Free energy of the Ising model with couplings of both signs on the diamond lattice with two types of bond

The infinite diamond lattice has sites A and B in each cell (x,y,z). With a bare letter meaning cell 0, the bonds of type 1 are the translates of A–B and A–B(−1,0,0); those of type 2 are the translates of A–B(0,−1,0) and A–B(0,0,−1). Each site has a spin + or −, and δᵢⱼ is 1 for equal spins and 0 otherwise. The Boltzmann weight has a factor (10/11)^δᵢⱼ for each bond of type 1 and 3^δᵢⱼ for each bond of type 2. Up to a shift of the energy's zero, that is H = −ΣJσᵢσⱼ with βJ₁ = −0.048 and βJ₂ = 0.549. Z sums these weights on a box of N sites with free boundaries. Bound p = lim (ln Z)/N, which is −βf per site.

Bounds are rounded outwards (lower ones down, upper ones up). Gaps and percentages come from the printed numbers, unless stated otherwise.

Label sublattices by y + z mod 2, and give the states +, − independent probabilities (1/6, 5/6) on A₀ and B₁; (5/6, 1/6) on A₁ and B₀. By Gibbs–Bogoliubov, p is at least any state's entropy plus its mean log weight, here 0.4506 + (5/18) ln(10/11) + (13/18) ln 3, so p ≥ 1.2175.

Order the sites by z, then y, then x, then letter, and write the weight as a product of one factor W per site, which depends on that site and on a few earlier ones, its shield. Summing over the last site turns its W into a number R(shield), and so on backwards, so each site multiplies Z by between min R and max R. Moving a positive factor from some sites in one W to their translates in another leaves p unchanged, and can make R more even. Each site is numbered 0, and its shield 1, 2, … is the first k of its list, but always includes those before the semicolon, with which it interacts.
A: B(−1,0,0), B(0,−1,0), B(0,0,−1); B(0,1,−1), B(1,−1,0), B(1,0,−1), B(0,2,−1), B(−1,2,−1), B(1,1,−1), B(−1,1,−1), B(−1,3,−1), B(1,−2,0)
B: A; B(0,1,−1), B(1,−1,0), B(1,0,−1), B(0,2,−1), B(0,−1,0), B(−1,2,−1), B(−1,0,0), B(1,1,−1), B(−1,1,−1), B(−1,3,−1), B(1,−2,0)
Shield states are listed up to reversing all spins.

With nothing moved, only the sites that interact with site 0 matter.
A: W = (10/11)^δ₀₁ · 3^(δ₀₂ + δ₀₃), so R(+++) = 90/11 + 1 = 101/11, R(++−) = R(+−+) = 30/11 + 3 = 63/11, R(+−−) = 10/11 + 9 = 109/11.
B: W = (10/11)^δ₀₁, and R = 10/11 + 1 = 21/11 always.
Hence 63/11 × 21/11 ≤ e^(2p) ≤ 109/11 × 21/11, and 1.195 ≤ p ≤ 1.471.

At k = 2, move factors from 2,3 of A to 0,2 of B.
A: W = (10/11)^δ₀₁ · 3^(δ₀₂ + δ₀₃) · (3/5)^δ₂₃, so R(+++) = 54/11 + 3/5 = 303/55, R(++−) = R(+−+) = 30/11 + 3 = 63/11, R(+−−) = 6/11 + 27/5 = 327/55.
B: W = (10/11)^δ₀₁ · (5/3)^δ₀₂, so R(++) = 50/33 + 1 = 83/33, R(+−) = 10/11 + 5/3 = 85/33.
Hence 303/55 × 83/33 ≤ e^(2p) ≤ 327/55 × 85/33, and 1.314 ≤ p ≤ 1.365.

At k = 3, move factors from 1,2 of A to 0,3 of B and 2,3 of A to 0,2 of B.
A: W = (10/11)^δ₀₁ · 3^(δ₀₂ + δ₀₃) · (24/23)^δ₁₂ · (3/5)^δ₂₃, so R(+++) = 5.123 + 0.626 = 5.749, R(++−) = 2.846 + 3.130 = 5.976, R(+−+) = 2.727 + 3.000 = 5.727, R(+−−) = 0.545 + 5.400 = 5.945.
B: W = (10/11)^δ₀₁ · (23/24)^δ₀₃ · (5/3)^δ₀₂, so R(+++) = 575/396 + 1 = 971/396, R(++−) = 50/33 + 23/24 = 653/264, R(+−+) = 115/132 + 5/3 = 335/132, R(+−−) = 10/11 + 115/72 = 1985/792.
Hence, rounding outwards, 5.727 × 971/396 ≤ e^(2p) ≤ 5.977 × 335/132, and 1.321 ≤ p ≤ 1.360.

At k = 4, move factors from 1,2 of A to 0,3 of B; 1,3 of A to 0,4 of B; 2,3 of A to 0,2 of B; 1,2 of B to 0,4 of A and 2,4 of B to 0,3 of B.
A: W = (10/11)^δ₀₁ · 3^(δ₀₂ + δ₀₃) · (32/31)^δ₁₂ · (22/21)^δ₁₃ · (3/5)^δ₂₃ · (46/47)^δ₀₄, so R(++++) = 5.845, R(+++−) = 5.309 + 0.635 = 5.944, R(++−+) = 5.852, R(++−−) = 5.846, R(+−++) = 5.939, R(+−+−) = 5.933, R(+−−+) = 5.934, R(+−−−) = 0.5455 + 5.2851 ≈ 5.831.
B: W = (10/11)^δ₀₁ · (31/32)^δ₀₃ · (21/22)^δ₀₄ · (5/3)^δ₀₂ · (47/46)^δ₁₂ · (101/102)^(δ₀₃ − δ₂₄), so R(++++) = 2.463, R(+++−) = 2.460, R(++−+) = 2.482, R(++−−) = 2.484, R(+−++) = 0.832 + 1.667 = 2.499, R(+−+−) = 2.487, R(+−−+) = 2.467, R(+−−−) = 0.918 + 1.541 = 2.459.
Hence, rounding outwards, 5.830 × 2.459 ≤ e^(2p) ≤ 5.944 × 2.500, and 1.331 ≤ p ≤ 1.350.

Next, arbitrary moved factors are optimized for each side separately, the lower one by a local search. The upper bound is then the Markov entropy decomposition, which replaces the entropy per site by that of a site given its shield. Gaps are relative to Δ = p − 1.1948, the gain over uniformly random states, which is 0.145 at the midpoint of the best bounds.
k | shield states | p ≥ | p ≤ | gap/Δ | time
1 | 5 | 1.195 | 1.471 | 190% | 0.09 s
2 | 6 | 1.322 | 1.358 | 25% | 0.1 s
3 | 8 | 1.322 | 1.358 | 25% | 0.08 s
4 | 16 | 1.334 | 1.347 | 9.0% | 0.09 s
6 | 64 | 1.3365 | 1.3435 | 4.8% | 0.1 s
8 | 256 | 1.3391 | 1.3411 | 1.4% | 0.2 s
10 | 1,024 | 1.33971 | 1.34020 | 0.34% | 1 s
12 | 4,096 | 1.33973 | 1.34014 | 0.28% | 25 s

Adding B(0,1,−1) for B at k = 2 divides the gap by 7.7, while adding B(1,−1,0) for B at k = 3 doesn't change it to the digits shown. The table's lower bounds first beat the product state's at k = 2. The Bethe approximation, 1.33977, is not excluded by the bounds. At k = 8, the upper bound is 1.471 with nothing moved, no better with one-site factors and 1.3411 with pairs, as with all factors. Leaving one site that doesn't interact with site 0 out of a k = 8 shield raises the unrounded upper bound by these shares of Δ: for A, B(0,1,−1) 1.8%, B(1,−1,0) 0.081%, B(1,0,−1) 0.0057%, B(0,2,−1) under 0.001%, B(−1,2,−1) 0.010%; for B, B(0,1,−1) 76%, B(1,−1,0) 7.4%, B(1,0,−1) 4.8%, B(0,2,−1) 1.5%, B(0,−1,0) 1.4%, B(−1,2,−1) 1.5%, B(−1,0,0) under 0.001%.

The local distribution that attains the k = 12 upper bound has, uncertified, ⟨δᵢⱼ⟩ = 0.468 on type 1 and ⟨δᵢⱼ⟩ = 0.751 on type 2, against 0.278 and 0.722 in the product state. With the weight 3^(δᵢⱼ) changed to w^(δᵢⱼ), w = 20/7 gives p ≤ 1.30372 and w = 63/20 gives p ≤ 1.37701. As p is convex in ln w, with slope ⟨δᵢⱼ⟩ on type 2, chords to p ≥ 1.33973 prove 0.738 ≤ ⟨δᵢⱼ⟩ ≤ 0.765, averaged over bonds of type 2.